The ground-state spin of Cr₇Mn₃ as a triangulated polyhedron with 10 vertices

Sites 1, 2, 4, 6, 7, 8, 9 are Cr³⁺ (s = 3/2); sites 3, 5, 10 are Mn²⁺ (s = 5/2). H = Σ J Sᵢ·Sⱼ over 24 bonds (model values, cm⁻¹):
J = 16 on 1–2, 1–4, 1–9, 2–4, 2–7, 2–9, 4–6, 4–9, 6–7, 6–8, 7–8, 8–9
J = 8 on 2–3, 2–10, 3–4, 3–6, 3–7, 4–5, 5–6, 5–8, 5–9, 7–10, 8–10, 9–10
Without diagonalizing, which total spin from 0 to 18 has the least energy E(S)? M is the total Sᶻ.

Bounds, including those in the coupled state's steps, are rounded outwards (lower ones down, upper ones up). Differences and the percentage come from the printed bounds.

Lieb–Mattis fails on the loop 1–2–4–1, with its 3 antiferromagnetic bonds. A best collinear state turns 2, 4, 6, 8 down and frustrates 1–9, 2–4, 3–7, 4–6, 5–9, 6–8, 7–10, 9–10, for an energy −792 + 2×264 = −264 and |M| = 6. Others tie with it at |M| = 1.

S(A) sums the spins on the sites A, and a ⊗ b → c gives the sizes of two spins and of their sum. In a coupled state Sᵢ acts as gᵢS(A) (projection theorem), with g = 1 at first. Joining A to B adds the energy K times the product S(A)·S(B), where K = Σ J gᵢgⱼ over the bonds between them:
  Align S(2,6) to 3: g = 1/2.
  Align S(4,7) to 3: g = 1/2.
  Align S(5,10) to 5: g = 1/2.
  S(5,10) with S₈, 5 ⊗ 3/2 → 9/2: product (24.75 − 30 − 3.75)/2 = −4.5, K = 2×8×(1/2) = 8, energy −36; g scales by (30 − 4.5)/24.75 = 34/33 and −1/33.
  S₁ with S(5,8,10), 3/2 ⊗ 9/2 → 6: product (42 − 3.75 − 24.75)/2 = 6.75, K = 0, energy 0; g scales by (3.75 + 6.75)/42 = 1/4 and 3/4.
  S(1,5,8,10) with S₉, 6 ⊗ 3/2 → 9/2: product (24.75 − 42 − 3.75)/2 = −10.5, K = 16×(1/4) + 2×8×(17/44) + 16×(−1/44) = 108/11, energy −1134/11; g scales by (42 − 10.5)/24.75 = 14/11 and −3/11.
  S(1,5,8,9,10) with S₃, 9/2 ⊗ 5/2 → 7: product (56 − 24.75 − 8.75)/2 = 11.25, K = 0, energy 0; g scales by (24.75 + 11.25)/56 = 9/14 and 5/14.
  S(2,6) with S(4,7), 3 ⊗ 3 → 2: product (6 − 12 − 12)/2 = −9, K = 4×16×(1/2)×(1/2) = 16, energy −144; g scales by 1/2 and 1/2.
  S(1,3,5,8,9,10) with S(2,4,6,7), 7 ⊗ 2 → 5: product (30 − 56 − 6)/2 = −16, K = 2×16×(9/44)×(1/4) + 4×8×(1/4)×(5/14) + 4×8×(1/4)×(153/484) + 2×16×(−9/484)×(1/4) + 2×16×(−27/154)×(1/4) = 662/121, energy < −87.53.
So min E ≤ −36 − 1134/11 − 144 − 87.53 < −370.62, with S = 5. A matrix-product state certifies E(5) ≤ −402.58. Any sector with a lower bound above that is out.

Split H − 56M into solvable pieces, whose minima add up to a lower bound. M′ is a piece's own M:
  4 S(2,3,7)² − 20M′ is least at spin 3/2: 4×3.75 − 20×(3/2) = −15; likewise S(2,7,10)², S(3,4,6)², S(4,5,6)², S(5,8,9)² and S(8,9,10)²
  8 S(6,7,8)² − 16M′ is least at spin 1/2: 8×0.75 − 16×(1/2) = −2
  8 S(1,2,4,9)² − 16M′ is least at spin 0: 8×0 − 16×0 = 0
Bonds in several pieces get their full J: 2×8 = 16 on 2–7 (and bonds equivalent by symmetry). The pieces' fields total 16 on 1; 2×20 + 16 = 56 on 2, 4, 6, 7, 8, 9; 2×20 = 40 on 3, 5, 10. The field missing on single spins costs at most 40×(3/2) + 3×16×(5/2) = 180. Subtract the squares' s(s+1) terms, 600. The sum is −6×15 − 2 − 180 − 600 = −872, so at M = S, E(S) ≥ −872 + 56S. That reaches −402.58 at S ≈ 8.38, and excludes S ≥ 9.

A moment bound minimizes ⟨H⟩ requiring only ⟨O†O⟩ ≥ 0 for spin polynomials O of a given degree (at degree 3, scalars and vectors on connected sites), and that S² acts as S(S+1) in the moments used. Optimality adds two facts about a sector's lowest state: ⟨[H, Sᵢ·Sⱼ×Sₖ]⟩ = 0, and ⟨[O, [H, O]]⟩ ≥ 0 for O = Σ c Sᵢ·Sⱼ. Certified bounds on E(S) (costs are for S = 5), with a dash where one wasn't run:
S | multiplets | degree 1 (12 moments, <0.1 s) ≥ | degree 2 (216, 0.1 s) ≥ | + optimality (216, 0.3 s) ≥ | + degree 3 (2126, 9 s) ≥ | trial ≤
0 | 8616 | −432.51 | −368.32 | – | – | –
1 | 24,591 | −449.78 | −378.10 | – | – | –
2 | 37,079 | −465.80 | −388.01 | – | – | –
3 | 44,625 | −484.28 | −399.90 | – | – | –
4 | 46,809 | −505.09 | −413.15 | −410.61 | −402.77 | −397.19
5 | 44,219 | −519.37 | −419.39 | −416.24 | −407.87 | −402.58
6 | 38,179 | −521.12 | −413.29 | −410.10 | −401.51 | −396.75
7 | 30,330 | −509.63 | −393.89 | – | – | –
8 | 22,218 | −484.73 | −360.92 | – | – | –
The spins not listed are already excluded.

Degree 1 removes none; degree 2 removes S = 0 to 3, 7 and 8; optimality removes none; degree 3 removes S = 6. E(5) is enclosed to 5.29 cm⁻¹ (1.3% of 402.58). The bounds don't decide between S = 4 and 5. The trial energy for S = 4 is 5.39 cm⁻¹ above that for 5, and E(4) is enclosed to 5.58. The collinear 1 and 6 are ruled out.

Uncertified mean ⟨Sᶻᵢ⟩ at M = S = 5 in the last relaxation (trial state in brackets): 1.28 (1.28) on {1}, −0.70 (−0.70) on {2,4,9}, 2.26 (2.25) on {3,5,10}, −0.32 (−0.32) on {6,7,8}. Over all sites they add up to M, apart from rounding.